A local average in the Ising antiferromagnet in a field on a two-dimensional net with coordination 3 and 4

The infinite net has sites A, B, C and D in each cell (x,y). The bonds are A–B(−1,0), A–C, A–C(0,−1), B–D, B–D(0,−1), C–D, C–D(0,−1) and their translates, where a bare letter means cell 0. Each site has a spin + or −, and δᵢⱼ is 1 for equal spins and 0 otherwise, while uᵢ is 1 for + and 0 for −. The Boltzmann weight has a factor (2/3)^δᵢⱼ for each bond and (5/3)^uᵢ for each site. Up to a shift of the energy's zero, that is H = −ΣJσᵢσⱼ − hΣσᵢ with βJ = −0.203 and βh = 0.255. Bound ⟨uᵢ⟩ on site B, averaged over the lattice's symmetries, in any periodic Gibbs state.

Bounds are rounded outwards (lower ones down, upper ones up), and the gaps between them come from the printed numbers.

Averaging over lattice symmetries keeps a state Gibbs. In a Gibbs state any finite set of free sites has Boltzmann probabilities given its boundary (the Dobrushin–Lanford–Ruelle equations), but the boundary's distribution is unknown. So any quantity's average lies between its least and greatest conditional mean, and terms that average to zero by symmetry may be added to it first. The tables give these conditional means, with one boundary state for each distinct row of means, and in each ⟨X⟩ is the wanted average.

Let site 0 = A be free, with the boundary 1 = B(−1,0), 2 = C, 3 = C(0,−1). Take X = u₀ and Y = u₁. By symmetry ⟨X⟩ = ⟨Y⟩.
boundary | odds +:− | X | Y | X − (1/6)(X − Y) | X − (1/8)(X − Y)
+++ | 40:81 | 40/121 | 1 | 0.442 | 0.414
++− | 10:9 | 10/19 | 1 | 0.605 | 0.586
+−− | 5:2 | 5/7 | 1 | 0.762 | 3/4
−++ | 10:9 | 10/19 | 0 | 25/57 | 0.461
−+− | 5:2 | 5/7 | 0 | 0.595 | 0.625
−−− | 45:8 | 45/53 | 0 | 0.708 | 0.743
X − (1/6)(X − Y) is least at −++, so ⟨X⟩ ≥ 25/57. X − (1/8)(X − Y) is greatest at +−−, so ⟨X⟩ ≤ 3/4.

Let sites 0 = C(0,−1) and 1 = A be free, with the boundary 2 = A(0,−1), 3 = D(0,−1), 4 = D(0,−2), 5 = B(−1,0), 6 = C. Take X = u₁, Y = u₅, V = u₀ and W = u₆. By symmetry ⟨X⟩ = ⟨Y⟩ and ⟨V⟩ = ⟨W⟩.
boundary | odds ++:+−:−+:−− | X | Y | V | W | X − (1/6)(X − Y) − (2/13)(V − W) | X − (1/6)(X − Y) − (1/6)(V − W)
+++++ | 800:1620:2430:2187 | 0.459 | 1 | 0.344 | 1 | 0.650 | 0.659
++++− | 400:360:1215:486 | 1615/2461 | 1 | 760/2461 | 0 | 0.666 | 4888/7383
+++−+ | 400:360:1215:486 | 1615/2461 | 0 | 760/2461 | 1 | 0.653 | 4888/7383
+++−− | 400:160:1215:216 | 0.811 | 0 | 0.281 | 0 | 0.633 | 0.629
++−++ | 200:405:270:243 | 235/559 | 1 | 0.541 | 1 | 0.588 | 0.593
++−+− | 100:90:135:54 | 235/379 | 1 | 190/379 | 0 | 0.606 | 0.600
++−−+ | 100:90:135:54 | 235/379 | 0 | 190/379 | 1 | 0.593 | 0.600
++−−− | 100:40:135:24 | 235/299 | 0 | 140/299 | 0 | 0.583 | 0.577
+−−++ | 200:405:120:108 | 320/833 | 1 | 605/833 | 1 | 0.529 | 0.532
+−−+− | 50:45:30:12 | 80/137 | 1 | 95/137 | 0 | 0.547 | 0.538
+−−−+ | 50:45:30:12 | 80/137 | 0 | 95/137 | 1 | 0.534 | 0.538
+−−−− | 75:30:45:8 | 60/79 | 0 | 105/158 | 0 | 0.531 | 0.522
−−−++ | 600:1215:160:144 | 0.35866 | 1 | 0.85654 | 1 | 0.4876 | 0.489
−−−+− | 150:135:40:16 | 190/341 | 1 | 285/341 | 0 | 0.502 | 0.492
−−−−+ | 150:135:40:16 | 190/341 | 0 | 285/341 | 1 | 0.490 | 0.492
−−−−− | 675:270:180:32 | 0.739 | 0 | 0.817 | 0 | 0.490 | 0.480
X − (1/6)(X − Y) − (2/13)(V − W) is least at −−−++, so ⟨X⟩ ≥ 0.4876. X − (1/6)(X − Y) − (1/6)(V − W) is greatest at ++++− and +++−+, so ⟨X⟩ ≤ 4888/7383.

Let sites 0 = A, 1 = C and 2 = A(0,1) be free, with the boundary 3 = B(−1,0), 4 = C(0,−1), 5 = D, 6 = D(0,−1), 7 = B(−1,1), 8 = C(0,1). Take X = (u₀ + u₂)/2, Y = (u₃ + u₇)/2, V = (u₄ + u₈)/2 and W = (u₅ + u₆)/2. By symmetry ⟨X⟩ = ⟨Y⟩ and ⟨V⟩ = ⟨W⟩.
boundary | X | Y | V | W | X − (5/29)(X − Y) + (2/15)(V − W) | X − (2/13)(X − Y) + (1/15)(V − W)
++++++ | 0.437 | 1 | 1 | 1 | 0.534 | 0.524
+++++− | 0.541 | 1 | 1/2 | 1 | 0.553 | 0.578
++++−+ | 0.5406 | 1/2 | 1 | 1 | 0.534 | 0.534
++++−− | 0.624 | 1/2 | 1/2 | 1 | 0.536 | 0.572
+++−++ | 0.3986 | 1 | 1 | 1/2 | 0.569 | 0.524
+++−+− | 0.502 | 1 | 1/2 | 1/2 | 0.588 | 0.579
+++−−+ | 0.50222 | 1/2 | 1 | 1/2 | 0.569 | 0.535
+++−−− | 0.59123 | 1/2 | 1/2 | 1/2 | 0.576 | 0.577
++−−++ | 0.368 | 1 | 1 | 0 | 0.610 | 0.532
++−−+− | 0.470 | 1 | 1/2 | 0 | 0.628 | 0.585
++−−−+ | 0.470 | 1/2 | 1 | 0 | 0.609 | 0.541
++−−−− | 0.562 | 1/2 | 1/2 | 0 | 0.618 | 0.586
+−+++− | 0.6433 | 1 | 0 | 1 | 0.571 | 0.632
+−++−+ | 0.643 | 1/2 | 1/2 | 1 | 0.552 | 0.588
+−++−− | 0.7257 | 1/2 | 0 | 1 | 0.553 | 0.624
+−+−+− | 0.606 | 1 | 0 | 1/2 | 0.607 | 0.633
+−+−−+ | 0.606 | 1/2 | 1/2 | 1/2 | 0.588 | 0.590
+−+−−− | 0.694 | 1/2 | 0 | 1/2 | 0.594 | 0.631
+−−−+− | 0.5725 | 1 | 0 | 0 | 0.646 | 0.638
+−−−−+ | 0.573 | 1/2 | 1/2 | 0 | 0.627 | 0.595
+−−−−− | 0.66405 | 1/2 | 0 | 0 | 0.636 | 0.63881
−+++−+ | 0.6433 | 0 | 1 | 1 | 0.5324 | 0.544
−+++−− | 0.726 | 0 | 1/2 | 1 | 0.534 | 0.581
−++−−+ | 0.606 | 0 | 1 | 1/2 | 0.568 | 0.546
−++−−− | 0.694 | 0 | 1/2 | 1/2 | 0.574 | 0.587
−+−−−+ | 0.5725 | 0 | 1 | 0 | 0.607 | 0.551
−+−−−− | 0.664 | 0 | 1/2 | 0 | 0.616 | 0.595
−−++−− | 0.8063 | 0 | 0 | 1 | 0.534 | 0.616
−−+−−− | 0.780 | 0 | 0 | 1/2 | 0.579 | 0.627
−−−−−− | 0.754 | 0 | 0 | 0 | 0.624 | 0.638
X − (5/29)(X − Y) + (2/15)(V − W) is least at −+++−+, so ⟨X⟩ ≥ 0.5324. X − (2/13)(X − Y) + (1/15)(V − W) is greatest at +−−−−−, so ⟨X⟩ ≤ 0.6389.

Using every such identity gives a linear program for the boundary states' probabilities. Each row below adds one set of free sites, which replaces any that it contains. Gaps are relative to |⟨uᵢ⟩ − 1/2|, the distance from random states, which is 0.0765 at the last row's midpoint.
region added | unknowns | ⟨uᵢ⟩ ≥ | ⟨uᵢ⟩ ≤ | gap | time
each single site | 16 | 0.562 | 0.587 | 33% | 0.02 s
B(−1,0), A | 17 | 0.569 | 0.583 | 18% | 0.02 s
C(0,−1), A | 39 | 0.5734 | 0.5791 | 7.5% | 0.03 s
D(0,−1), C | 75 | 0.5735 | 0.5790 | 7.2% | 0.05 s
A, C, A(0,1) | 79 | 0.5739 | 0.5787 | 6.3% | 0.04 s
C(0,−1), B(−1,0), A | 136 | 0.5752 | 0.5775 | 3.0% | 0.08 s
B(0,−1), C(0,−1), D(0,−1), A | 136 | 0.5755 | 0.5775 | 2.6% | 0.09 s
B(−1,0), A, C, B(−1,1), A(0,1) | 108 | 0.5757 | 0.5773 | 2.1% | 0.06 s
D(0,−1), A, B, C, D, A(0,1) | 144 | 0.5759 | 0.5770 | 1.4% | 0.1 s
D(0,−1), B(−1,0), A, B, C, B(−1,1), A(0,1) | 328 | 0.57619 | 0.57679 | 0.78% | 0.9 s

In row 9, the range is [0.4086, 0.7478] from one region and its own symmetries alone, [0.5731, 0.5799] with identities between single sites and [0.5759, 0.5771] with those between pairs. The largest shifts, in total variation, that each neighbour alone can cause in a site's distribution sum to as much as 4×75/376 ≈ 0.798, so Dobrushin's criterion proves the Gibbs state unique. With the weight (2/3)^(δᵢⱼ) changed to w^(δᵢⱼ), row 9 gives [0.5194, 0.5591] at w = 1/3, [0.5511, 0.5604] at w = 1/2, [0.5938, 0.5940] at w = 4/5 and [0.6046, 0.6048] at w = 7/8.